The π population of C7 in pyrazinamide from energy bounds alone

Pyrazinamide, C₅H₅N₃O, has the SMILES NC(=O)c1cnccn1, whose order numbers its heavy atoms. It is held planar, with these (y, z) in Å: N1 (−0.89, 2.41), C2 (0.32, 1.79), O3 (1.40, 2.37), C4 (0.24, 0.28), C5 (1.41, −0.47), N6 (1.39, −1.81), C7 (0.19, −2.38), C8 (−0.99, −1.63), N9 (−0.97, −0.29), H on N1 (−1.74, 1.86), H on N1 (−0.92, 3.42). The other hydrogens lie on the outer bisectors, with C–H = 1.09 Å. Ĥ is the Coulomb Hamiltonian of 10 π electrons (54 more are frozen) in 8 orbitals: π₁² π₂² π₃² π₄² π₅² of Hartree–Fock (RHF) in 6-31G, and the lowest 3 of the 4 virtual π combinations closest to the STO-3G space. Its rounded integrals define a finite-basis problem, not the continuum one. Energies are in mEh, with totals counted from E(RHF) = −430.272 Eh. The Fock levels are π₁ −620 (19% on C4), π₂ −567, π₃ −455, π₄ −413 (63% on N1), π₅ −383 (25% on C8), π₆ 125 (26% on N9), π₇ 160 (37% on C5) and π₈ 282 (40% on C2). Percentages are uncertified weights of orbitals on atoms and, below, of vectors in excitations i → a of the RHF determinant (only the largest are listed).

ψ is the lowest of 1176 ¹A′ states (in Cs), and A is the π population of C7, the number of electrons in its atomic orbital. Operators are projected on these states. Atomic orbitals are the valence STO-3G functions, projected on all valence π orbitals, inactive ones included, and Löwdin-orthogonalized. Enclose ⟨A⟩ in ψ from the concavity of the lowest energy of Ĥ + λA, using a sharp floor under the second level and these trial states, found anew at each λ in fixed orbitals: configuration interaction truncated by excitation rank. Bounds are rounded outwards. Widths are taken from the printed bounds; other table entries, intermediate steps and diagnostics use unrounded values.

As exceptions, the worked example's bounds on ⟨A⟩, its δ, each λ* and ratios quoted in the text come from the printed numbers. The Ritz bound U is rounded up, and Temple's L down.

Shell by shell, RHF gives 2×0.0656 (π₁) + 2×0.1029 (π₂) + 2×0.0837 (π₃) + 2×0.0089 (π₄) + 2×0.2118 (π₅) ≈ 0.946. A's spectrum lies between A₋ = 0 and A₊ = 1.78. With ψ as a trial state, the lowest ¹A′ level of Ĥ + λ(A − 0.95) obeys E₀(λ) ≤ E₀(0) + λ(⟨A⟩ − 0.95). So ⟨A⟩ is enclosed by a Ritz bound U ≥ E₀(0) and Temple's L = E − σ²/(β − E) ≤ E₀(±λ), where E and σ are a trial state's mean energy and spread. β is the second level (at λ = 0, 50% π₅ → π₆) rounded down, and is proved by an untimed Cholesky factorization after lifting the lowest state. λ is in mEh.

CISDT (466 functions) has U = −67.7. At λ = 200, L = −93.16 − 63.142²/(162 + 93.16) ≈ −108.8, so ⟨A⟩ ≥ 0.95 + (−108.8 + 67.7)/200 ≈ 0.74. At λ = −200, L = −95.66 − 67.231²/(166 + 95.66) ≈ −113.0, so ⟨A⟩ ≤ 0.95 + (−67.7 + 113.0)/200 ≈ 1.18.
λ | E | σ | β | L | ⟨A⟩
−1000 | −548.3 | 109 | −317 | −600.1 | ≤ 1.49
−500 | −221.3 | 66.9 | 32 | −239.0 | ≤ 1.30
−200 | −95.7 | 67.2 | 166 | −113.0 | ≤ 1.18
−100 | −75.3 | 71.1 | 187 | −94.6 | ≤ 1.22
−50 | −69.9 | 72.2 | 192 | −89.8 | ≤ 1.40
0 | −67.8 | 72.4 | 193 | −87.9 | –
50 | −69.1 | 71.5 | 191 | −88.8 | ≥ 0.52
100 | −73.7 | 69.6 | 185 | −92.5 | ≥ 0.70
200 | −93.2 | 63.1 | 162 | −108.8 | ≥ 0.74
500 | −226.3 | 52.3 | 1 | −238.4 | ≥ 0.60
1000 | −598.6 | 96.4 | −412 | −648.4 | ≥ 0.36

Summed over excited states, the uncertified curvature −E₀″(0) is χ = 2×0.272²/359 (48% π₅ → π₇) + 2×0.127²/420 (25% π₃ → π₆) + 2×0.264²/485 (24% π₅ → π₈) + 2×0.211²/493 (22% π₁ → π₆) + … ≈ 0.00130. If the uncertainty δ = U − L(0) = 20.2 and χ stayed constant, ±λ would give a width of 2δ/λ + χλ, which is least, 0.46, at λ* = √(40.4/0.00130) ≈ 180. Of the actual 0.44, rounding aside, about 60% comes from curvature, 32% from the errors of L and the rest from the error of U.

For each trial space, trying round λ in a range set by λ*, the excitation gap and A's spread, and with the width in units of 0.0134, the distance from RHF's 0.9457 to the uncertified true 0.9591:
trial | dimension | ms each | δ | λ* | best λ tried | lower | upper | width
RHF | 1 | <0.1 | 320 | 700 | ±200 | A₋ | A₊ | 130
CISD | 136 | 1 | 26 | 200 | ±200 | 0.65 | 1.27 | 46
CISDT | 466 | 10 | 20 | 180 | ±200 | 0.74 | 1.18 | 33
CISDTQ | 901 | 68 | 0.65 | 32 | ±20 | 0.913 | 1.006 | 6.9
CISDTQ5 | 1126 | 130 | 0.33 | 23 | ±20 | 0.929 | 0.989 | 4.5

From CISDT to CISDTQ5, δ shrinks 61-fold and the width 7.3-fold. Of the uncertified shift, 0.0134, changes of occupation (chiefly π₃ −0.063, π₅ −0.061, π₆ +0.072, π₇ +0.065 and π₈ +0.041) supply 0.0030. The other 0.0104 is off-diagonal, A_pq times the density matrix, with its largest terms from π₅–π₆ (2×0.203×0.0243 ≈ 0.0099), π₂–π₈ (2×0.129×0.0261 ≈ 0.0067) and π₅–π₈ (2×0.185×(−0.0121) ≈ −0.0045).